Ground-state conditions that use the Hamiltonian: 4 electrons in 4 orbitals of 1,2,4,5-tetrazine with its C4–H8 bond stretched to 1.20 Å

1,2,4,5-tetrazine (C₂H₂N₄, SMILES c1nncnn1, with its heavy atoms numbered from the left), with its C4–H8 bond stretched from 1.08 to 1.20 Å. Bond lengths in Å: N2–N3 1.30; N3–C4, C4–N5 1.32. We keep 4 electrons in 4 localized RHF/6-31G orbitals, and freeze the other 38. Filled in the mean field: 1 = σ(C4–H8), 2 = π(N2–N3–C4). Empty: 3 = π*(N3–C4–N5), 4 = σ*(C4–H8).

H = Σ h_pq E_pq + ½ Σ (pq|rs)(E_pq E_rs − δ_qr E_ps), where E_pq = a_p†a_q + b_p†b_q, and a and b annihilate up and down electrons. Our bounds are for this finite model, defined by these rounded integrals, with h_pq = h_qp, (pq|rs) = (qp|rs) = (rs|pq) and all others zero. All energies are in millihartree.
h11 = −1963, h22 = −1574, h33 = −1261, h44 = −1181, h13 = 1, h14 = −128, h23 = 76, h34 = 10
(11|11) = 666, (11|22) = 289, (11|33) = 404, (11|44) = 623, (22|22) = 442, (22|33) = 372, (22|44) = 281, (33|33) = 464, (33|44) = 389, (44|44) = 635
(12|12) = 8, (13|13) = 30, (14|14) = 161, (23|23) = 73, (24|24) = 5, (34|34) = 20
(11|12) = 5, (11|13) = 2, (11|14) = 23, (11|23) = −72, (11|24) = −5, (11|34) = −4, (22|12) = −3, (22|13) = −3, (22|14) = 55, (22|23) = 54, (22|24) = 6, (33|12) = −1, (33|13) = −2, (33|14) = 97, (33|23) = −30, (33|24) = 3, (33|34) = −2, (44|12) = 6, (44|13) = 1, (44|14) = −14, (44|23) = −67, (44|24) = −5, (44|34) = −5
(12|13) = −15, (12|14) = −4, (12|23) = −2, (12|24) = 5, (12|34) = −11, (13|23) = −1, (13|24) = −10, (13|34) = 22, (14|23) = −27, (14|24) = 4, (23|24) = 2, (23|34) = 2, (24|34) = −9

We want to raise a lower bound on the energy E of the lowest singlet by using that it is an eigenstate, and not just any state. The variational 2-RDM (two-electron reduced density matrix) lower bound, or bootstrap, is a semidefinite program. Its unknowns are the one- and two-body moments (expectation values), and it minimizes ⟨H⟩ under conditions that the true state meets. The moments that it finds, the minimizer, need not be those of any state. They can be taken real, and averaged over spin rotations. They obey the sum rules ⟨N⟩ = 4, ⟨E_pq N⟩ = 4⟨E_pq⟩ and ⟨S²⟩ = 0, with ⟨b_p†a_q S₊⟩ = 0 since S₊ = Σ a_p†b_p annihilates a singlet. The usual conditions are ⟨O†O⟩ ≥ 0 for every O that removes two electrons (the P condition), adds two (Q) or moves one (G), and each splits into a singlet and a triplet block by the spin of O. We first tried the removal, attachment and spin-flip conditions below on top of P, Q and G, with thresholds just under the exact ones, but together they closed under 1% of the gap. So, to give them more to do, we start with P and Q alone. At each step we try further conditions, going on to larger ones, up to a limit, if none gains much. We shortlist them by their results, and from that list keep the cheapest that gains at least nine tenths as much as the best.

For orbital 1, say, α1 = a1†a1, β1 = b1†b1, α1′ = 1 − α1, n1 = E11, m1 = 2 − n1, S1 is its spin, and z1, s1 and d1 project on zero, single and double occupation. A configuration lists the number of electrons in each orbital. The upper bound comes from a trial state, here the lowest singlet eigenvector, at −4850.234. Its main configurations, with their weights rounded down, are 2200 98.2%, 0202 1.0%, 2020 0.48%, 1111 0.11%, 2110 0.04%, 0220 0.03%. Numbers are computed in floating point unless they are called proved. Proved bounds are rounded outwards. Unproved energies and gains can be off by 1 in their last digit, as we round them so that they add up. Working uses the printed numbers, an expectation value given without working uses the unrounded moments, and a 0 may be a small number rounded.

If O takes the state into sectors whose energies are all at least E + Δ, then ⟨O†[H, O]⟩ ≥ Δ⟨O†O⟩. With O a combination of single annihilators (removal) or creators (attachment), this is a matrix condition on the two-body moments, as in the extended Koopmans theorem. For spin flips, O is a combination of the a_p†b_q, and we add the same inequality for O†, which cancels the three-body terms.

We need proved thresholds Δ. The trial state proves E ≤ −4850.234, and P, Q and G prove these bounds on the neighbouring sectors, all rounded outwards.
Removing an electron gives a doublet, at least −4292.978. So removal energies are at least −4292.978 − (−4850.234) ≥ 557.
Adding an electron gives a doublet, at least −4673.836. So attachment energies are at least −4673.836 − (−4850.234) ≥ 176.
Flipping a spin gives a triplet, at least −4545.666. So spin-flip energies are at least −4545.666 − (−4850.234) ≥ 304.

Step 1. P and Q give −4869.258, which leaves a gap of 19.024. We show a few of the moments, rounded, in units of 10⁻³. We mostly pick ones that differ a lot from the trial state's, or that a test below depends on.
moment | meaning | trial state | minimizer
d4 | σ*(C4–H8) doubly occupied | 11 | 20
m2 | holes in π(N2–N3–C4) | 11 | 34
m1n3 | holes in σ(C4–H8) times electrons in π*(N3–C4–N5) | 3 | 63
m2n4 | holes in π(N2–N3–C4) times electrons in σ*(C4–H8) | 2 | 62
S3·S4 | spin correlation of π*(N3–C4–N5) and σ*(C4–H8) | −1 | 7
E31E42 | electrons from σ(C4–H8) to π*(N3–C4–N5) and from π(N2–N3–C4) to σ*(C4–H8) | 9 | −292
E41E32 | electrons from σ(C4–H8) to σ*(C4–H8) and from π(N2–N3–C4) to π*(N3–C4–N5) | 54 | 454
Against the trial state, the minimizer changes the terms of H that move no electrons by +20.85. Among the others, it saves most on moving two electrons from σ(C4–H8) and π(N2–N3–C4) to π*(N3–C4–N5) and σ*(C4–H8) (−15.59), then a pair from σ(C4–H8) to σ*(C4–H8) (−11.55), then a pair from π(N2–N3–C4) to π*(N3–C4–N5) (−10.00).
With K = n3 + n4 electrons excited, ⟨K(K − 1)⟩/⟨K⟩ would be 1 for double excitations alone. It is 1.00 in the trial state and 2.87 in the minimizer, whose excitations come in larger bunches.

The largest Δ at which each condition holds in the trial state is 569 for removal, 186 for attachment and 380 for spin flips, and in the minimizer 580, 129 and 190. That leaves out the eigenvectors of the right-hand side's matrix with eigenvalues under 0.0001.

At each step we search separately for broken removal, attachment and spin-flip inequalities, and reserve up to two numbered tests for them in this step, and up to one in each later step, even if other kinds of test promise more. To find the other numbered tests, we scan thousands of simple inequalities at the minimizer, and pick a few that it breaks, favouring short ones with a large estimated gain.

(1) This tests the energy of flipping a spin in σ(C4–H8), π(N2–N3–C4), π*(N3–C4–N5) and σ*(C4–H8), with O = 20 a1†b2 − a4†b2 − 20 a4†b3. We write out the commutator's largest terms, with the moments as plain numbers, and add the others last.
⟨[O†, [H, O]]⟩ = ⟨−58590.5 E41² − 28283 E41E32 + 27620 E31E42 − 23836.5 E32² + 89723.75 m1n4 − 70341.25 m2n4 − 153540 z1 + …⟩ = −58590.5(−0.2793) − 28283(0.4541) + 27620(−0.2923) − 23836.5(−0.2764) + 89723.75(0.0629) − 70341.25(0.0621) − 153540(0.0202) + 1679.09 ≈ 1889.11
⟨O†O + OO†⟩ = ⟨1 + 200 m1 + (399/2) m2 + 200 n3 + (399/2) n4 − 200 m1m2 + ½ m2n4 − 200 n3n4 + (800/3) S1·S2 + ⅔ S2·S4 + (800/3) S3·S4 + 20 E41 − (80/3) E41m2 + (40/3) E42E21 + 20 E32 − (80/3) E32n4 − (40/3) E42E34 + (800/3) E21E43 + (1600/3) E41E23⟩ = 8.0274
With Δ = 304, ⟨[O†, [H, O]]⟩ − Δ⟨O†O + OO†⟩ = 1889.11 − 304(8.0274) ≈ −551.22, which is impossible. The trial state gives 11716.04. Mixing in 551.22/12267.26 ≈ 4% of the trial state would repair it, so alone it can close at most that much of the gap.

(2) This tests the energy of adding an electron to π(N2–N3–C4) and π*(N3–C4–N5), with O = 2 a2† + a3†.
⟨O†[H, O]⟩ = ⟨190 − 206.5 E32² + 850.75 m2n3 − 1512.5 m2 − 84.5 E41E32 − 1876 z2 + 494.5 m2n4 + …⟩ = 190 − 206.5(−0.2764) + 850.75(0.0643) − 1512.5(0.0337) − 84.5(0.4541) − 1876(0.0194) + 494.5(0.0621) + (−41.73) ≈ 165.02
⟨O†O⟩ = ⟨1 + 2 m2 − ½ n3 − 2 E32⟩ = 1.1842
With Δ = 176, ⟨O†[H, O]⟩ − Δ⟨O†O⟩ = 165.02 − 176(1.1842) ≈ −43.4, which is impossible. The trial state gives 11.45. So alone it can close at most 43.4/54.85 ≈ 79% of the gap.

(3) An odd number of electrons in π*(N3–C4–N5) leaves a net spin. With Y = n3 − 1 and T = S3 − 2 S4, Y + 2Tz is odd, so its square is at least 1, and averaging over rotations gives 3Y² + 4T² ≥ 3.
⟨Y²⟩ = ⟨1 − n3 + 2 d3⟩ = 1000 − 34 + 2(20) = 1006
⟨T²⟩ = ⟨¾ s3 + 3 s4 − 4 S3·S4⟩ = ¾(−6) + 3(−8) − 4(7) = −56.5
⟨3Y² + 4T² − 3⟩ = 3(1006) + 4(−56.5) − 3000 = −208, which is impossible. The trial state gives 26.1.

We can ask that a few orbitals have a positive reduced density matrix, with only the electron numbers and spins that the other orbitals can complete. Its higher moments are new unknowns, shared with any other condition on those orbitals.
A condition's cost is its number of Lagrange multipliers: one for an equation or inequality, and r(r + 1)/2 for each spin block with r rows, which makes 424 for P, Q and G. Its least eigenvalue is that of its matrix at the current minimizer, in the moments' units, with a row for each distinct product of operators. Its gain is the rise in the bound when we add it and solve again. A density matrix has a row for each allowed state. Higher moments are chosen to make the least eigenvalue as large as possible, even where kept conditions share them.
condition | cost | least eigenvalue | gain
(2) alone | 1 | – | 1.576
(1) alone | 1 | – | 0.236
attachment energies ≥ 176 | 10 | – | 1.577
removal energies ≥ 557 | 10 | – | 0.000
(3) for every choice of orbitals | 12 | – | 1.266
density matrix of {3,4} | 15 | −4.4 | 1.535
spin-flip energies ≥ 304 | 136 | – | 0.446
singlet G | 136 | −107 | 16.311
triplet G | 136 | −11 | 1.592
We keep singlet G, and the gap falls to 2.713.

Step 2. The unit is now 10⁻⁴.
moment | meaning | trial state | minimizer
m1n3 | holes in σ(C4–H8) times electrons in π*(N3–C4–N5) | 29 | 254
m2n4 | holes in π(N2–N3–C4) times electrons in σ*(C4–H8) | 15 | 245
n3n4 | electrons in π*(N3–C4–N5) times electrons in σ*(C4–H8) | 15 | 240
E32² | a pair from π(N2–N3–C4) to π*(N3–C4–N5) | −1394 | −1768
E31E42 | electrons from σ(C4–H8) to π*(N3–C4–N5) and from π(N2–N3–C4) to σ*(C4–H8) | 91 | 1151
⟨K(K − 1)⟩/⟨K⟩ is 2.18, against 1.00 in the trial state.

(4) This tests the energy of flipping a spin in σ(C4–H8) and π(N2–N3–C4), with O = a1†b1 + a2†b2.
⟨[O†, [H, O]]⟩ = ⟨−(68/3) E31E42 + (68/3) E41E32 + 72 E41E23 + 36 E21E43 + (1288/3) S1·S4 + 54 E32m2 + (584/3) S2·S3 + …⟩ = −(68/3)(0.1151) + (68/3)(0.0455) + 72(−0.0084) + 36(0.0061) + (1288/3)(−0.0005) + 54(0.0037) + (584/3)(−0.001) + 0.46 ≈ −1.71
⟨O†O + OO†⟩ = ⟨m1 + m2 − 2 z1 − 2 z2 + (8/3) S1·S2⟩ = −0.0013
With Δ = 304, ⟨[O†, [H, O]]⟩ − Δ⟨O†O + OO†⟩ = −1.71 − 304(−0.0013) ≈ −1.31, which is impossible. The trial state gives 0.45. So alone it can close at most 1.31/1.76 ≈ 74% of the gap.

Erdahl's T1 condition is ⟨O†O + OO†⟩ ≥ 0 for any sum O of products of three annihilators. The three-body terms cancel.
(5) This tests the amplitude for moving two electrons from σ(C4–H8) and π(N2–N3–C4) to π*(N3–C4–N5) and σ*(C4–H8) with the T1 operators u = b1a2a3, v = a1a2b3 and w = a3b3a4, writing (u,v) for ⟨u†v + vu†⟩.
(u,u) = ⟨β1α2α3 + β1′α2′α3′⟩ = ⟨½ n3 + ¼ m1m2 − ¼ m1n3 − ¼ m2n3 − ⅓ S1·S2 − ⅓ S1·S3 + ⅓ S2·S3⟩ = ½(171) + ¼(240) − ¼(254) − ¼(328) − ⅓(−6) − ⅓(16) + ⅓(−10) ≈ −6.7, which is already impossible
(v,v) = ⟨α1α2β3 + α1′α2′β3′⟩ = ⟨½ n3 + ¼ m1m2 − ¼ m1n3 − ¼ m2n3 + ⅓ S1·S2 − ⅓ S1·S3 − ⅓ S2·S3⟩ = ½(171) + ¼(240) − ¼(254) − ¼(328) + ⅓(−6) − ⅓(16) − ⅓(−10) = −4, which is already impossible
(w,w) = ⟨α3β3α4 + α3′β3′α4′⟩ = ⟨1 − n3 − ½ n4 + d3 + ½ n3n4⟩ = 10000 − 171 − ½(233) + 85 + ½(240) = 9917.5
(u,v) = ⟨−a1†b3†b1a3⟩ = ⟨⅔ S1·S3⟩ = ⅔(16) ≈ 10.7
(u,w) = ⟨a4†b3†b1a2⟩ = ⟨⅓ E31E42 + ⅙ E41E32⟩ = ⅓(1151) + ⅙(455) = 459.5
(v,w) = ⟨−a3†a4†a2a1⟩ = ⟨−⅙ E31E42 + ⅙ E41E32⟩ = −⅙(1151) + ⅙(455) = −116
For O = 20u − 2v − w, (O,O) = 400(−6.7) + 4(−4) + 9917.5 − 80(10.7) − 40(459.5) + 4(−116) = −12478.5, which is impossible. The trial state gives 6392.

The stability condition is ⟨[O†, [H, O]]⟩ ≥ 0 for every combination O of the E_pq, which keeps N and S and so can't lower the energy.
condition | cost | least eigenvalue | gain
(4) alone | 1 | – | 0.229
attachment energies ≥ 176 | 10 | – | 0.000
removal energies ≥ 557 | 10 | – | 0.000
(5) for every choice of orbitals | 24 | – | 1.207
spin-flip energies ≥ 304 | 136 | – | 0.272
stability condition | 136 | – | 0.000
triplet G | 136 | −104 | 1.758
The last addition has cut the gain of attachment energies ≥ 176 from 1.577 to 0.000. We keep triplet G, and the gap falls to 0.955.

Step 3.
moment | meaning | trial state | minimizer
d3 | π*(N3–C4–N5) doubly occupied | 53 | 61
z1 | σ(C4–H8) empty | 113 | 117
m1m2 | holes in σ(C4–H8) times holes in π(N2–N3–C4) | 15 | 53
n3n4 | electrons in π*(N3–C4–N5) times electrons in σ*(C4–H8) | 15 | 53
E32² | a pair from π(N2–N3–C4) to π*(N3–C4–N5) | −1394 | −1501
⟨K(K − 1)⟩/⟨K⟩ is 1.22, against 1.00 in the trial state.

(6) The spin of σ(C4–H8) can't pair fully with π(N2–N3–C4) and σ*(C4–H8) at once. They have spin j ≤ 1, and its product with a spin ½ is at least −(j + 1)/2. So S1·(S2 + S4) ≥ −s1.
⟨s1 + S1·S2 + S1·S4⟩ = 7 + (−5) + (−5) = −3, which is impossible. The trial state gives 0.5.

T2 is like T1, but for products of a creator followed by two annihilators.
(7) This tests the amplitude for moving two electrons from σ(C4–H8) and π*(N3–C4–N5) to π(N2–N3–C4) and σ*(C4–H8) with the T2 operators u = b3†a2a3, v = b3†a1a4 and w = b4†a1a3.
(u,u) = ⟨α2α3β3′ + α2′α3′β3⟩ = ⟨½ n3 − d3 + ⅔ S2·S3⟩ = ½(134) − 61 + ⅔(−8) ≈ 0.7
(v,v) = ⟨α1β3′α4 + α1′β3α4′⟩ = ⟨½ n4 + ¼ m1n3 − ¼ m1n4 − ¼ n3n4 + ⅓ S1·S3 + ⅓ S1·S4 + ⅓ S3·S4⟩ = ½(239) + ¼(57) − ¼(472) − ¼(53) + ⅓(5) + ⅓(−5) + ⅓(−5) ≈ 0.8
(w,w) = ⟨α1α3β4′ + α1′α3′β4⟩ = ⟨½ n3 − ¼ m1n3 + ¼ m1n4 − ¼ n3n4 + ⅓ S1·S3 + ⅓ S1·S4 + ⅓ S3·S4⟩ = ½(134) − ¼(57) + ¼(472) − ¼(53) + ⅓(5) + ⅓(−5) + ⅓(−5) ≈ 156
(u,v) = ⟨a1†a4†a3a2⟩ = ⟨⅙ E12E43 − ⅙ E42E13⟩ = ⅙(7) − ⅙(6) ≈ 0.2
(u,w) = ⟨−a2†b4†b3a1⟩ = ⟨−⅓ E21E43 − ⅙ E41E23⟩ = −⅓(149) − ⅙(−104) ≈ −32
(v,w) = ⟨−a4†b4†b3a3⟩ = ⟨−½ E43²⟩ = −½(26) = −13
For O = 11u + 3v + 2w, (O,O) = 121(0.7) + 9(0.8) + 4(156) + 66(0.2) + 44(−32) + 12(−13) ≈ −835, which is impossible. The trial state gives 21.2.

condition | cost | least eigenvalue | gain
(6) alone | 1 | – | 0.053
(7) with any coefficients | 6 | −6.8 | 0.582
removal energies ≥ 557 | 10 | – | 0.000
attachment energies ≥ 176 | 10 | – | 0.000
(6) for every choice of orbitals | 12 | – | 0.053
(5) for every choice of orbitals | 24 | – | 0.069
spin-flip energies ≥ 304 | 136 | – | 0.000
We keep (7) with any coefficients, and the gap falls to 0.373.

Step 4. The unit is now 10⁻⁵.
moment | meaning | trial state | minimizer
m1m2 | holes in σ(C4–H8) times holes in π(N2–N3–C4) | 149 | 391
m2n3 | holes in π(N2–N3–C4) times electrons in π*(N3–C4–N5) | 2124 | 2434
n3n4 | electrons in π*(N3–C4–N5) times electrons in σ*(C4–H8) | 148 | 386
E31² | a pair from σ(C4–H8) to π*(N3–C4–N5) | −3771 | −5108
E31E42 | electrons from σ(C4–H8) to π*(N3–C4–N5) and from π(N2–N3–C4) to σ*(C4–H8) | 912 | 2243
Against the trial state, the minimizer changes the terms of H that move no electrons by +0.58. Among the others, it saves most on moving two electrons from σ(C4–H8) and π(N2–N3–C4) to π*(N3–C4–N5) and σ*(C4–H8) (−0.45), then a pair from σ(C4–H8) to π*(N3–C4–N5) (−0.40), then a pair from π(N2–N3–C4) to π*(N3–C4–N5) (−0.36).

(8) This tests the amplitude for moving a pair from σ(C4–H8) to π*(N3–C4–N5) with the T2 operators u = b3†a1a4, v = b1†a1a4, w = b4†a1a3 and x = b1†a3a4.
(u,u) = ⟨α1β3′α4 + α1′β3α4′⟩ = ⟨½ n4 + ¼ m1n3 − ¼ m1n4 − ¼ n3n4 + ⅓ S1·S3 + ⅓ S1·S4 + ⅓ S3·S4⟩ = 18
(v,v) = ⟨α1β1′α4 + α1′β1α4′⟩ = ⟨½ m1 − z1 + ⅔ S1·S4⟩ = 47
(w,w) = ⟨α1α3β4′ + α1′α3′β4⟩ = ⟨½ n3 − ¼ m1n3 + ¼ m1n4 − ¼ n3n4 + ⅓ S1·S3 + ⅓ S1·S4 + ⅓ S3·S4⟩ = 1567
(x,x) = ⟨β1′α3α4 + β1α3′α4′⟩ = ⟨1 − ½ m1 − ½ n3 − ½ n4 + ¼ m1n3 + ¼ m1n4 + ¼ n3n4 + ⅓ S1·S3 + ⅓ S1·S4 + ⅓ S3·S4⟩ = 98299
(u,v) = ⟨b3†b1α1′ − b3†b1α4⟩ = ⟨½ E31m1 − ⅓ E31n4 − ⅙ E41E34⟩ = −1
(u,w) = ⟨−a4†b4†b3a3⟩ = ⟨−½ E43²⟩ = −163
(u,x) = ⟨−a3†b3†b1a1⟩ = ⟨−½ E31²⟩ = 2554
(v,w) = ⟨−a4†b4†b1a3⟩ = ⟨−½ E41E43⟩ = 48
(v,x) = ⟨−a3†a1 + a3†a1β1′ + a3†a1α4⟩ = ⟨−½ E31 + ½ E31m1 + ⅙ E31n4 − ⅙ E41E34⟩ = −577
(w,x) = ⟨a4†b4†b1a1⟩ = ⟨½ E41²⟩ = −10274
For O = 20u − 4v − 4w − x, (O,O) = 400(18) + 16(47) + 16(1567) + 98299 − 160(−1) − 160(−163) − 40(2554) + 32(48) + 8(−577) + 8(−10274) = −29869, which is impossible. The trial state gives 14004.

(9) X = n3 − m2, the electrons in π(N2–N3–C4) and π*(N3–C4–N5) less 2, takes integer values, so X² ≥ X.
⟨X⟩ = ⟨n3 − m2⟩ = 1344 − 1284 = 60
⟨X²⟩ = ⟨m2 + n3 + 2 z2 + 2 d3 − 2 m2n3⟩ = 1284 + 1344 + 2(551) + 2(593) − 2(2434) = 48
⟨½X(X − 1)⟩ = ½(48) − ½(60) = −6, which is impossible. The trial state gives 39. So alone it can close at most 6/45 ≈ 13% of the gap.

condition | cost | least eigenvalue | gain
(9) alone | 1 | – | 0.002
(8) with any coefficients | 10 | −70 | 0.180
attachment energies ≥ 176 | 10 | – | 0.000
removal energies ≥ 557 | 10 | – | 0.000
density matrix of {2,3} | 15 | −0.84 | 0.002
spin-flip energies ≥ 304 | 136 | – | 0.000
We keep (8) with any coefficients, and the gap falls to 0.193.

Step 5.
moment | meaning | trial state | minimizer
m1m2 | holes in σ(C4–H8) times holes in π(N2–N3–C4) | 149 | 241
m2n4 | holes in π(N2–N3–C4) times electrons in σ*(C4–H8) | 153 | 236
E32n3 | an electron from π(N2–N3–C4) to π*(N3–C4–N5), times electrons in π*(N3–C4–N5) | 226 | 203
E21E43 | electrons from σ(C4–H8) to π(N2–N3–C4) and from π*(N3–C4–N5) to σ*(C4–H8) | 1076 | 1166
E41E32 | electrons from σ(C4–H8) to σ*(C4–H8) and from π(N2–N3–C4) to π*(N3–C4–N5) | 5368 | 5688

(10) This tests the amplitude for moving two electrons from σ(C4–H8) and π*(N3–C4–N5) to π(N2–N3–C4) and σ*(C4–H8) with the T2 operators u = b3†a2a3, v = b2†a2a3, w = b1†a2a4 and x = b4†a1a3.
(u,u) = ⟨α2α3β3′ + α2′α3′β3⟩ = ⟨½ n3 − d3 + ⅔ S2·S3⟩ = 34
(v,v) = ⟨α2β2′α3 + α2′β2α3′⟩ = ⟨½ m2 − z2 + ⅔ S2·S3⟩ = 38
(w,w) = ⟨β1′α2α4 + β1α2′α4′⟩ = ⟨½ m2 − ¼ m1m2 + ¼ m1n4 − ¼ m2n4 + ⅓ S1·S2 + ⅓ S1·S4 + ⅓ S2·S4⟩ = 1568
(x,x) = ⟨α1α3β4′ + α1′α3′β4⟩ = ⟨½ n3 − ¼ m1n3 + ¼ m1n4 − ¼ n3n4 + ⅓ S1·S3 + ⅓ S1·S4 + ⅓ S3·S4⟩ = 1576
(u,v) = ⟨b3†b2α2′ − b3†b2α3⟩ = ⟨−½ E32n3 + ½ E32m2⟩ = 18
(u,w) = ⟨−a4†b3†b1a3⟩ = ⟨−⅙ E41n3 − ⅓ E31E43⟩ = 39
(u,x) = ⟨−a2†b4†b3a1⟩ = ⟨−⅓ E21E43 − ⅙ E41E23⟩ = −229
(v,w) = ⟨−a4†b2†b1a3⟩ = ⟨−⅓ E21E43 − ⅙ E41E23⟩ = −229
(v,x) = ⟨−a2†b4†b2a1⟩ = ⟨⅙ E41m2 − ⅓ E42E21⟩ = −25
(w,x) = 0
For O = 7u − 6v − w + x, (O,O) = 49(34) + 36(38) + 1568 + 1576 − 84(18) − 14(39) + 14(−229) + 12(−229) − 12(−25) − 2(0) = −1534, which is impossible. The trial state gives 237.

Braces limit O to some orbitals. Three sets in braces give the orbitals for each of O's three factors.
To search for good orbitals for a type of condition, we estimate the gains of many choices, solve with up to three of the most promising, and list the best. Other candidates may just take the orbitals of a numbered test. In all we solve with 9 conditions, and list 7.
condition | cost | least eigenvalue | gain
(10) alone | 1 | – | 0.023
removal energies ≥ 557 | 10 | – | 0.000
attachment energies ≥ 176 | 10 | – | 0.000
density matrix of {2,3} | 15 | 0.41 | 0.000
T1 on {1,2,3} | 37 | −16 | 0.056
T1 on {1,2}{1,4}{1,3,4} | 101 | −42 | 0.136
spin-flip energies ≥ 304 | 136 | – | 0.000
We keep T1 on {1,2}{1,4}{1,3,4}, and the gap falls to 0.057.

How much does the threshold matter? The least attachment energy, from the sectors' lowest eigenvalues, is 177.6. We impose the attachment condition with several thresholds, valid or not.
Δ | bound at the start | with our other additions
76 | −4869.258 | −4850.291
176 | −4867.681 | −4850.291
191 | −4865.971 | −4850.232
206 | −4861.631 | −4846.726
286 | over 100 above the trial state | over 100 above the trial state
From Δ = 191 on, a result lies above the trial state's −4850.234. So a threshold that is only guessed can give a false bound.

T2′ extends T2 by letting each of its two squares add its own single annihilators, on any of the same orbitals, to O.
Our five additions cost 389. Leaving out each addition in turn would lose 2.117, 0.285, 0.000, 0.056 and 0.136. So (7) with any coefficients could now be dropped. For comparison, P, Q and G leave 0.955 alone, or 0.000 with all of T2′.

For the conditions that we kept, the Lagrange multipliers write H as a constant plus terms with nonnegative expectation values (a sum-of-squares certificate, too long to print). Rounding them and the trial state, checking in exact arithmetic and rounding the result outwards proves −4850.292 ≤ E ≤ −4850.234.
Evaluating the certificate in the trial state shows where the remaining gap is, rounded so as to add up: 0.008 in P, 0.010 in Q, 0.018 in singlet G, 0.008 in triplet G, 0.008 in (8) with any coefficients and 0.005 in T1 on {1,2}{1,4}{1,3,4}. The other condition has under 0.001.